Replacing the long-range repulsion in an acyclic C₁₂H₁₄ non-Kekulé diradical by a short-range lower bound

The molecule is C₁₂H₁₄, with the SMILES [CH2]C(=C)C(C=C)=C(C=C)C([CH2])=C. Its 12 carbons, numbered in that order, have one π orbital each, and the 11 bonds are 1–2–3, 4–5–6, 7–8–9, 10–11, 2–4, 4–7, 7–10 and 10–12. The Hamiltonian is H = −t Σ hᵢⱼ + U Σ nᵢ↑nᵢ↓ + Σ Vᵢⱼ(nᵢ − 1)(nⱼ − 1), where hᵢⱼ = Σσ (c†ᵢσ cⱼσ + h.c.) hops along a bond. Here t = 2.4 eV and U = 11.26 eV. The geometry is idealized as flat, with bonds of 1.4 Å and 120° angles; 1–2–4–5, 7–4–5–6, 2–4–7–10, 4–7–8–9 and 4–7–10–11 are trans. The last sum has each pair of atoms once. At r Å apart, Vᵢⱼ is Ohno's form U/√(1 + (Ur/14.4)²) rounded to 0.01 eV, which at the shortest distances gives 7.59 eV at 1.40 Å, 5.25 eV at 2.425 Å and 4.68 eV at 2.80 Å.

E₀ is the lowest energy of this finite Pariser–Parr–Pople model with 12 π electrons. How much of the repulsion can a short-range model keep, while staying below it as an operator?

Bounds are rounded outwards (lower ones down, upper ones up), and the uniform repulsion W is rounded down. Errors come from the printed numbers.

Up to one-body terms the repulsion is ½Σᵢⱼ Vᵢⱼnᵢnⱼ, with Vᵢᵢ = U. Its rows for inequivalent atoms are:
atom 1: 11.26, 7.59, 5.25, 5.25, 3.67, 3.28, 4.68, 5.25, 3.67, 3.28, 2.77, 2.77
atom 2: 7.59, 11.26, 7.59, 7.59, 5.25, 4.68, 5.25, 4.68, 3.28, 3.67, 2.87, 3.28
atom 3: 5.25, 7.59, 11.26, 5.25, 4.68, 5.25, 3.67, 3.28, 2.51, 2.87, 2.31, 2.77
atom 4: 5.25, 7.59, 5.25, 11.26, 7.59, 5.25, 7.59, 5.25, 3.67, 5.25, 3.67, 4.68
atom 5: 3.67, 5.25, 4.68, 7.59, 11.26, 7.59, 5.25, 3.67, 2.87, 4.68, 3.28, 5.25
atom 6: 3.28, 4.68, 5.25, 5.25, 7.59, 11.26, 3.67, 2.87, 2.31, 3.28, 2.51, 3.67

Put xᵢ = nᵢ − 1, so that Σxᵢ = 0; all eigenvalues below are on such neutral vectors. If V − W is positive semidefinite on them, dropping ½x·(V − W)x can only lower the energy. This is Onsager's argument, and it leaves the repulsion W and a one-body potential. The simpler model's ground state, tried in the full H, also gives an upper bound. A uniform on-site W can be as large as V's least eigenvalue, 1.696 eV, whose charge pattern is (0.09, −0.36, 0.10, 0.54, −0.24, 0.07, −0.54, 0.24, −0.07, 0.36, −0.10, −0.09). With W = 1.69 eV, the dropped term's mean in H's numerical ground state is spread over V's eigenvectors as follows.

eigenvalue v | ⟨x²⟩ along it | ½(v − 1.69)⟨x²⟩
1.696 | 0.6726 | 0.002
2.171 | 0.5419 | 0.130
2.700 | 0.5667 | 0.286
2.831 | 0.5909 | 0.337
4.311 | 0.4834 | 0.633
5.096 | 0.2369 | 0.403
5.558 | 0.2551 | 0.493
8.118 | 0.2503 | 0.804
8.642 | 0.0555 | 0.193
13.266 | 0.0726 | 0.420
18.171 | 0.0610 | 0.503

A small semidefinite program then chooses, for each of three ranges, a W that is positive semidefinite on neutral vectors and makes that mean nearly least, and V − W ⪰ 0 is checked exactly after rounding. The table has one entry of each symmetry class where some W isn't 0.

atom or pair | V | W on-site | W up to one bond | W up to two bonds
1 | 11.26 | 4.64 | 4.59 | 5.89
2 | 11.26 | 0.81 | 4.18 | 5.53
3 | 11.26 | 4.30 | 4.50 | 6.00
4 | 11.26 | 1.76 | 4.16 | 6.07
5 | 11.26 | 1.71 | 3.77 | 4.97
6 | 11.26 | 3.85 | 4.91 | 5.42
1–2 | 7.59 | 0 | 1.28 | 2.52
2–3 | 7.59 | 0 | 1.54 | 2.61
2–4 | 7.59 | 0 | 1.20 | 2.69
4–5 | 7.59 | 0 | 1.28 | 2.24
4–7 | 7.59 | 0 | 1.26 | 2.61
5–6 | 7.59 | 0 | 1.38 | 2.10
1–3 | 5.25 | 0 | 0 | 1.46
1–4 | 5.25 | 0 | 0 | 0.87
2–5 | 5.25 | 0 | 0 | 0.51
2–7 | 5.25 | 0 | 0 | 0.52
3–4 | 5.25 | 0 | 0 | 1.05
4–6 | 5.25 | 0 | 0 | 0.77
4–8 | 5.25 | 0 | 0 | 0.61

Each interacting model's energy is certified by Barta's inequality in Lieb's cone of spin-reflection-positive states, in about 16 s. The best determinant found, which breaks spin symmetry with |n↑ − n↓| up to 0.71, gives −21.418 eV, which is 1.393 eV above the last row's upper bound. Errors are measured from that bound, as shares of this correlation energy.

W | largest eigenvalue of V − W | dropped term's mean in H's state | Σ⟨nᵢ↑nᵢ↓⟩ in the simpler model | E₀ ≥ | E₀ ≤ | lower bound's error
none (Hartree) | 18.17 | 7.406 | degenerate | −32.207 | – | 675%
uniform on-site | 16.48 | 4.204 | 2.39 | −27.869 | −21.672 | 363%
on-site | 15.37 | 2.651 | 2.14 | −25.887 | −22.252 | 221%
up to one bond | 11.75 | 1.624 | 2.08 | −24.615 | −22.585 | 130%
up to two bonds | 8.57 | 1.056 | 2.02 | −23.956 | −22.705 | 82%
all of V | 0.00 | 0.000 | 1.89 | −22.812 | −22.811 | –

Cutting V off in the fluctuations x, while keeping the one-body potential, isn't safe. Taking U alone or U and the bonds' Vᵢⱼ as W leaves least eigenvalues of −9.56 and −12.04 eV in V − W, and gives energies of about −13.195 and −26.422 eV, the first of which is above E₀.